Effective mass along ∇y from the ground state's density, in an orthorhombic lattice with space group Pnnm

In the infinite continuum, H = −∇² + (∇²√ρ)/√ρ has ground state √ρ, where

ρ = 1 − 0.3 C₁ + 0.3 C₂ − 0.4 C₃
C₁ = cos x cos y
C₂ = cos y cos z
C₃ = sin x sin y cos z

The coordinates are the phases of the reciprocal basis vectors, in which ∇² = ∂x² + 1.5∂y² + 2∂z². For small k along ∇y the lowest band is φ|k|². Bound φ = m/m*, which is also a mean-field condensate's superfluid fraction at this density.

Bounds are rounded outwards (lower ones down, upper ones up). Percentages come from the printed numbers.

For periodic u, the state √ρ exp(iκ(y + u)) has energy κ²J, where J = ⟨ρ|∇(y + u)|²⟩ is a mean over the cell. The best u is exact to order κ², so φ = min J/1.5. Subdividing the cell proves 0.39 ≤ ρ ≤ 1.61, so φ ≥ 0.39. By Cauchy–Schwarz, any conserved current also gives a lower bound. A uniform one gives φ ≥ 1/⟨1/ρ⟩ ≥ 0.92, and straight streamlines (Leggett) the mean of each line's harmonic mean, φ ≥ 0.93. At fixed y, ρ averages to 1, so no u(y) improves on φ ≤ 1.

Any u has a residual r = ∇·ρ∇(y + u), and correcting it would lower J by exactly ⟨r (−∇·ρ∇)⁻¹ r⟩. Replacing ρ there by its extremes puts the minimum between J − R/0.39 and J − R/1.61, where R = ⟨r (−∇²)⁻¹ r⟩. These 14 waves are needed, with −∇²f = tf:

wave | t | mean square
f₁ = cos x sin y | 2.5 | 1/4
f₂ = sin y cos z | 3.5 | 1/4
f₃ = sin x cos y cos z | 4.5 | 1/8
f₄ = sin x | 1 | 1/2
f₅ = sin 2x cos z | 6 | 1/4
f₆ = sin 2y | 6 | 1/2
f₇ = sin x cos 2y | 7 | 1/4
f₈ = cos x sin 2y cos z | 9 | 1/8
f₉ = sin x cos 2z | 9 | 1/4
f₁₀ = cos 2x sin 2y | 10 | 1/4
f₁₁ = sin 2x cos 2y cos z | 12 | 1/8
f₁₂ = sin 2y cos 2z | 14 | 1/4
f₁₃ = sin x cos 2y cos 2z | 15 | 1/8
f₁₄ = cos 2x sin 2y cos 2z | 18 | 1/8

∇y·∇C₁ = −1.5 f₁, ∇y·∇C₂ = −1.5 f₂ and ∇y·∇C₃ = 1.5 f₃. So u = 0 has r = 0.45 f₁ − 0.45 f₂ − 0.6 f₃ and R = 0.45²×(1/4)/2.5 + 0.45²×(1/4)/3.5 + 0.6²×(1/8)/4.5 ≈ 0.04471, giving 0.923 ≤ φ ≤ 0.982, which gains nothing from below. Next vary u in f₁, f₂ and f₃.

−∇·(C₁∇f₁) = (3/4) f₆ + (5/4) f₁₀
−∇·(C₂∇f₁) = 2 f₈
−∇·(C₃∇f₁) = (1/2) f₅ − (5/4) f₁₁
−∇·(C₁∇f₂) = (5/2) f₈
−∇·(C₂∇f₂) = (3/4) f₆ + (7/4) f₁₂
−∇·(C₃∇f₂) = −(3/4) f₇ + f₉ − (7/4) f₁₃
−∇·(C₁∇f₃) = f₅ + (7/4) f₁₁
−∇·(C₂∇f₃) = (1/4) f₄ + f₇ + (5/4) f₉ + 2 f₁₃
−∇·(C₃∇f₃) = (3/8) f₆ − (5/8) f₁₀ + (7/8) f₁₂ − (9/8) f₁₄

With coefficients c₁, c₂ and c₃, J = 1.5 − 0.225 c₁ + 0.225 c₂ + 0.15 c₃ + 0.625 c₁² + 0.875 c₂² + 0.5625 c₃². Near its minimum, u = 0.18 f₁ − 0.13 f₂ − 0.13 f₃ has J ≈ 1.45529 and
r = 0.005 f₂ − 0.015 f₃ + 0.00975 f₄ − 0.003 f₅ + 0.05025 f₆ + 0.078 f₇ − 0.2055 f₈ − 0.00325 f₉ + 0.1 f₁₀ − 0.15825 f₁₁ + 0.02275 f₁₂ + 0.169 f₁₃ + 0.0585 f₁₄.
Then R ≈ 0.001852 (its largest parts being 32% from f₈, 14% from f₁₁ and 13% from f₁₀), so 0.9670 ≤ φ ≤ 0.9695. The best u has the symmetry of ∇y·∇ρ, and all such waves up to a cutoff give:

symmetrized waves in u | J/1.5 ≤ | φ ≥ | φ ≤ | width/(1 − φ) | time
4 with t ≤ 4.5 | 0.9702 | 0.9670 | 0.9695 | 8.0% | 0.9 ms
9 with t ≤ 7.5 | 0.9699 | 0.9674 | 0.9693 | 6.1% | 0.8 ms
20 with t ≤ 14.5 | 0.96908 | 0.96844 | 0.96893 | 1.6% | 0.8 ms
44 with t ≤ 24.5 | 0.968814 | 0.968764 | 0.968802 | 0.12% | 1 ms
99 with t ≤ 42 | 0.9687918 | 0.9687893 | 0.9687912 | 0.0061% | 2 ms
219 with t ≤ 75 | 0.96879062 | 0.96879054 | 0.96879060 | 0.00019% | 5 ms

So 1.03221480 ≤ m*/m ≤ 1.03221487. Second order in ρ − 1 gives 1 − 0.04471/1.5, which is provably too high, by about 4.5% of 1 − φ. Along ∇x, φ lies in [0.9860, 0.9861], so that direction is lighter. Along ∇z, φ lies in [0.9773, 0.9774], so that direction is lighter.

Changing the modulation gives:

ρ | second order | certified φ
1 − 0.15 C₁ + 0.15 C₂ − 0.2 C₃ | 0.9925 | [0.9924, 0.9925]
1 + 0.3 C₂ − 0.4 C₃ | 0.9837 | [0.9832, 0.9833]
1 − 0.3 C₁ − 0.4 C₃ | 0.9798 | [0.9793, 0.9794]
1 − 0.3 C₁ + 0.3 C₂ | 0.9769 | [0.9759, 0.9760]